Proving the ground-state spin of a linear bridge between formally e_g¹ and e_g³ ions as the crystal field varies

The cluster has five orbitals and six electrons, with model parameters in eV:
- ion A: orbitals z² and x²−y² at ε = −0.2, with z² raised by 1; U = 4, J = 0.6
- ligand L: orbital z at ε = 0; no interaction
- ion B: orbitals z² and x²−y² at ε = −6, with z² raised by 1; U = 4, J = 0.6
Each atom has Σ εᵢnᵢ + U Σ nᵢ↑nᵢ↓, plus Kanamori's (U − 5J/2)nᵢnⱼ − 2J Sᵢ·Sⱼ + J(c†ᵢ↑c†ᵢ↓cⱼ↓cⱼ↑ + h.c.) for each pair of its orbitals. The hopping −t Σσ (c†ᵢσ cⱼσ + h.c.) has t = 1.2 for A(z²)–L(z) and B(z²)–L(z).

Let H(λ) be this Hamiltonian with λ eV added to the levels of A(x²−y²) and B(x²−y²). E(S) is the finite model's lowest energy with six electrons and total spin S. Which spin is lowest at each point of 0.5 ≤ λ ≤ 1.5?

Lower bounds are rounded down, intervals where the spin is proved are rounded inwards, and those that contain a crossing outwards. Percentages come from the printed intervals.

Values on a grid prove nothing in between, but each E is a minimum of functions linear in λ, and so is concave. It therefore lies above the chord through any two lower bounds, between their points, and below the straight line ⟨H(λ)⟩ of any one trial state, whose slope is that state's occupation of the raised orbitals. The lower bounds below come from verified Cholesky factorizations (the numbers of multiplets are 50 for S = 0 and 45 for S = 1; 0.1 s in all), and the lines from the lowest state at each point, rounded upwards.

λ | E(0) ≥ | line above E(0) | E(1) ≥ | line above E(1) | other spins ≥
0.5 | −7.7594 | −9.2593 + 3λ | −7.8073 | −9.307 + 2.9996λ | −5.7397
1 | −6.2595 | −9.2593 + 2.9999λ | −6.3076 | −9.3068 + 2.9993λ | −4.7397
1.198 | −5.7126 | −8.1085 + 2.0001λ | −5.7138 | −9.3066 + 2.9991λ | −4.3437
1.2 | −5.7086 | −8.1085 + 2.0001λ | −5.7078 | −9.3066 + 2.9991λ | −4.3397
1.5 | −5.1086 | −8.1085 + 2.0001λ | −5.0955 | −8.0954 + 2.0001λ | −3.7397

The points were chosen one at a time, each near the middle of a long stretch that was still open. Using every interval's chords and the lines from its two ends, they decide this much:

point added | proved | share of the range left open
0.5 and 1.5 | S = 1 on (0.5, 0.63); S = 0 on (1.49, 1.5) | 86%
1 | S = 1 on (0.5, 1.06); S = 0 on (1.47, 1.5) | 41%
1.2 | S = 1 on (0.5, 1.1962); S = 0 on (1.1995, 1.5) | 0.33%
1.198 | S = 1 on (0.5, 1.19907); S = 0 on (1.19942, 1.5) | 0.035%

The triplet and the singlet cross somewhere in 1.19907 ≤ λ ≤ 1.19942. At λ = 1.2 their lines' slopes are 2.9991 and 2.0001, so raising λ favours the singlet.